The transverse-field Ising model on a 9-site fragment of the triangular lattice, at Γ = 0.5

With Pauli matrices on 9 sites, H = C − Γ Σ Xᵢ and C = Σ J ZᵢZⱼ over 12 bonds:
J = −1 on 1–2, 1–3, 2–3, 2–4, 3–4, 4–5, 5–7, 6–7, 6–8, 6–9, 7–9, 8–9
Bound the lowest energy E₀.

Bounds are rounded outwards (lower ones down, upper ones up), and the values g(b) are rounded down before they are summed. Errors come from the printed bounds.

C is least, −12, in 2 configurations, such as all up. So −12 − 9×0.5 = −16.5 ≤ E₀ ≤ −12. Give each site half of its bonds' energy, of size at most ½Σ|J|. Xᵢ anticommutes with that, so E₀ ≥ −3×√(0.5² + 1²) − 6×√(0.5² + 1.5²) ≥ −12.841.

No off-diagonal element is positive, so E₀ ≥ min Hψ/ψ over configurations, for any ψ > 0 (Barta). Take ψ = r^(C/2) with r = 0.48. If flipping site i raises C by 2bᵢ, then Hψ/ψ = Σ g(bᵢ) with g(b) = −b/2 − 0.5×0.48ᵇ, which is at least −1.556 at b = 3, −1.116 at 2, −0.74 at 1, −0.5 at 0, −0.542 at −1, −1.171 at −2, −3.022 at −3. The worst configuration at each value of C:
C | configurations | down spins of the worst | Hψ/ψ
−12 | 2 | {} | 6g(3) + 3g(2) ≥ −12.684
−10 | 4 | {1,2,3,4} | 5g(3) + 2g(2) + g(1) + g(0) ≥ −11.252
−8 | 10 | {1} | 4g(3) + 2g(2) + 2g(1) + g(−2) ≥ −11.107
−6 | 32 | {2} | 3g(3) + 2g(2) + 2g(1) + g(0) + g(−3) ≥ −11.902
−4 | 52 | {1,2,3,5} | 2g(3) + 2g(2) + 3g(1) + g(−2) + g(−3) ≥ −11.757
−2 | 72 | {1,4} | 3g(3) + g(2) + g(0) + 2g(−1) + g(−2) + g(−3) ≥ −11.561
0 | 116 | {4,7} | 2g(2) + 4g(1) + g(−2) + 2g(−3) ≥ −12.407
2 | 128 | {1,2,3,5,6} | g(2) + 3g(1) + g(0) + g(−1) + g(−2) + 2g(−3) ≥ −11.593
4 | 74 | {1,4,7} | g(2) + 2g(1) + 2g(−1) + 2g(−2) + 2g(−3) ≥ −12.066
6 | 20 | {2,3,5,6} | g(1) + g(0) + 3g(−1) + 2g(−2) + 2g(−3) ≥ −11.252
8 | 2 | {1,4,7,8} | 4g(−1) + 3g(−2) + 2g(−3) ≥ −11.725
So Barta's bound is E₀ ≥ −12.684.

The eigenvector certifies −12.43910 ≤ E₀ ≤ −12.43909. It has mean X ≈ 0.20, and weight ≈ 0.91 on the 2 minima of C. Optimized Barta and Rayleigh bounds, with sizes counted after symmetry, and errors from that upper end relative to the 0.43909 that it gains below −12:
  log ψ ∝ C (1 parameter): −12.664 (51%) and −12.065 (85%)
  a weight per bond (4 parameters): −12.581 (32%) and −12.237 (46%)
  + ZᵢZⱼ at distance 2 (7 parameters): −12.488 (11%) and −12.353 (20%)
  + all ZᵢZⱼ (13 parameters): −12.462 (5.2%) and −12.423 (3.7%)
  + any function of each bᵢ (15 parameters): −12.4482 (2.1%) and −12.4322 (1.6%)
Minimizing ⟨H⟩ subject only to ⟨O†O⟩ ≥ 0 needs no enumeration. It gives −12.538 (23%; 43 moments) with O spanned by 1 and single Paulis, −12.538 (23%; 78 moments) with bond ZZ too and −12.4412 (0.48%; 360 moments, 0.3 s) with all bond strings.

The two simple lower bounds at other fields, each retuned:
Γ | anticommutation ≥ | r | Barta ≥ | E₀ ≤
0.25 | −12.22 | 0.37 | −12.18 | −12.10
1 | −15.06 | 0.621 | −14.60 | −13.80
3 | −29.62 | 0.841 | −29.09 | −28.20
10 | −90.83 | 0.9504 | −90.61 | −90.31